Casimir bounds for a Heisenberg magnet on a graph of six sites and six bonds

Site i has spin sᵢ and spin vector Sᵢ (ħ = 1). Enclose the lowest eigenvalue E₀ of
  (a) H = S₁·S₂ + S₂·S₃ + 3S₂·S₄ + S₄·S₅ + S₄·S₆ + S₅·S₆, with spin 1 on sites 1, 2, 3, 5 and 6; 1/2 on site 4
  (b) H = 3S₁·S₂ + 3S₂·S₃ + S₂·S₄ + 3S₄·S₅ + 3S₄·S₆ + 3S₅·S₆, with all spins 1/2
  (c) H = 2S₁·S₂ + 2S₂·S₃ + S₂·S₄ + 2S₄·S₅ + 2S₄·S₆ + 2S₅·S₆, with spin 2 on sites 1, 2, 3, 5 and 6; 1 on site 4

Bounds are rounded outwards (lower ones down, upper ones up). Percentages come from the rounded numbers as printed.

(a) Giving each term its own lowest eigenvalue, E₀ ≥ −11. Larger blocks can do better, and the addition of angular momenta solves some of them.

If the spins of two groups of sites add up to p ≥ q, the scalar product of their spin vectors is at least −q(p + 1). Allowing stars (a site with some of its neighbours), write H as the sum of the left sides in
  S₂·S₄ ≥ −(1/2)·2 = −1
  S₅·S₆ ≥ −1·2 = −2
  S₂·(S₁ + S₃ + S₄) ≥ −1·(7/2) = −7/2
  S₄·(S₂ + S₅ + S₆) ≥ −(1/2)·4 = −2
The shared terms add up: 1 + 1 + 1 = 3 for S₂·S₄. So E₀ ≥ −17/2 = −8.5.

Over all pairs of a group with total spin S, Σ Sᵢ·Sⱼ = [S(S+1) − Σ sᵢ(sᵢ+1)]/2. Allowing fully connected groups, write H as the sum of the left sides in
  2S₂·S₄ ≥ −2·(1/2)·2 = −2
  S₂·(S₁ + S₃ + S₄) ≥ −7/2
  S₄·S₅ + S₄·S₆ + S₅·S₆ ≥ (3/4 − 3/4 − 2·2)/2 = −2
Here 2 + 1 = 3 for S₂·S₄. So E₀ ≥ −15/2 = −7.5.

For an upper bound, take the state with
  S₂ and S₁ + S₃ + S₄ (spin 5/2) coupled to spin 3/2 up, with scalar product −7/2 and ⟨S₁ᶻ⟩ = ⟨S₃ᶻ⟩ = 21/25, ⟨S₂ᶻ⟩ = −3/5, ⟨S₄ᶻ⟩ = 21/50
  the singlet S₅·S₆ = −2
In a group of sites at its largest spin p, Sᵢ acts as sᵢ/p times the group's spin, and an inner bond gives sᵢsⱼ. The moments follow from a rule: if spins p and q are coupled to total spin S with Sᶻ = S, the first has the mean z component [S(S+1) + p(p+1) − q(q+1)]/(2S + 2). A bond between separate factors of the state gives ⟨Sᵢᶻ⟩⟨Sⱼᶻ⟩. This gives ⟨H⟩ = −7/5 − 7/5 + 3·(−7/10) − 2 = −69/10 = −6.9.

Hence −7.5 ≤ E₀ ≤ −6.9, a gap of 8.7% of the trial energy's depth below the spectrum's mean (at 0). Numerically (uncertified) E₀ ≈ −7.2122, so the upper bound has 52% of the slack.

(b) Term by term, E₀ ≥ −12.

Allowing stars, write H as the sum of the left sides in
  3S₂·(S₁ + S₃) ≥ −3·(1/2)·2 = −3
  (1/2)S₄·(S₅ + S₆) ≥ −(1/2)·(1/2)·2 = −1/2
  S₄·(S₂ + S₅ + S₆) ≥ −(1/2)·(5/2) = −5/4
  (3/2)S₅·(S₄ + S₆) ≥ −(3/2)·(1/2)·2 = −3/2
  (3/2)S₆·(S₄ + S₅) ≥ −3/2
Here 1/2 + 1 + 3/2 = 3 for S₄·S₅, S₄·S₆; 3/2 + 3/2 = 3 for S₅·S₆. So E₀ ≥ −31/4 = −7.75.

Allowing fully connected groups, write H as the sum of the left sides in
  2S₂·(S₁ + S₃) ≥ −2
  S₂·(S₁ + S₃ + S₄) ≥ −5/4
  3[S₄·S₅ + S₄·S₆ + S₅·S₆] ≥ 3(3/4 − 3·(3/4))/2 = −9/4
Here 2 + 1 = 3 for S₁·S₂, S₂·S₃. So E₀ ≥ −11/2 = −5.5.

For an upper bound, take the state with
  S₁ + S₃ (spin 1) and S₂ coupled to spin 1/2 up, with scalar product −1 and ⟨S₁ᶻ⟩ = ⟨S₃ᶻ⟩ = 1/3, ⟨S₂ᶻ⟩ = −1/6
  the singlet S₅·S₆ = −3/4
  S₄ᶻ = 1/2
This gives ⟨H⟩ = 3·(−1/2) + 3·(−1/2) + (−1/6)·(1/2) + 3·(−3/4) = −16/3 ≤ −5.3333.

Hence −5.5 ≤ E₀ ≤ −5.3333, a gap of 3.1% of the trial energy's depth below the spectrum's mean (at 0). Numerically E₀ ≈ −5.3860, so the lower bound has 68% of the slack.

(c) Term by term, E₀ ≥ −51.

Allowing stars, write H as the sum of the left sides in
  S₂·(S₁ + S₃) ≥ −2·5 = −10
  S₂·(S₁ + S₃ + S₄) ≥ −2·6 = −12
  S₄·(S₅ + S₆) ≥ −1·5 = −5
  S₅·(S₄ + S₆) ≥ −2·4 = −8
  S₆·(S₄ + S₅) ≥ −8
Here 1 + 1 = 2 for S₁·S₂, S₂·S₃, S₄·S₅, S₄·S₆, S₅·S₆. So E₀ ≥ −43.

Allowing fully connected groups, write H as the sum of the left sides in
  S₂·(S₁ + S₃) ≥ −10
  S₂·(S₁ + S₃ + S₄) ≥ −12
  2[S₄·S₅ + S₄·S₆ + S₅·S₆] ≥ 2(0 − 2 − 2·6)/2 = −14
Here 1 + 1 = 2 for S₁·S₂, S₂·S₃. So E₀ ≥ −36.

For an upper bound, take the state with
  S₁ + S₃ + S₄ (spin 5) and S₂ coupled to spin 3 up, with scalar product −12 and ⟨S₁ᶻ⟩ = ⟨S₃ᶻ⟩ = 9/5, ⟨S₂ᶻ⟩ = −3/2, ⟨S₄ᶻ⟩ = 9/10
  the singlet S₅·S₆ = −6
This gives ⟨H⟩ = 2·(−24/5) + 2·(−24/5) − 12/5 + 2·(−6) = −168/5 = −33.6.

Hence −36 ≤ E₀ ≤ −33.6, a gap of 7.1% of the trial energy's depth below the spectrum's mean (at 0). Numerically E₀ ≈ −34.9471, so the upper bound has 56% of the slack.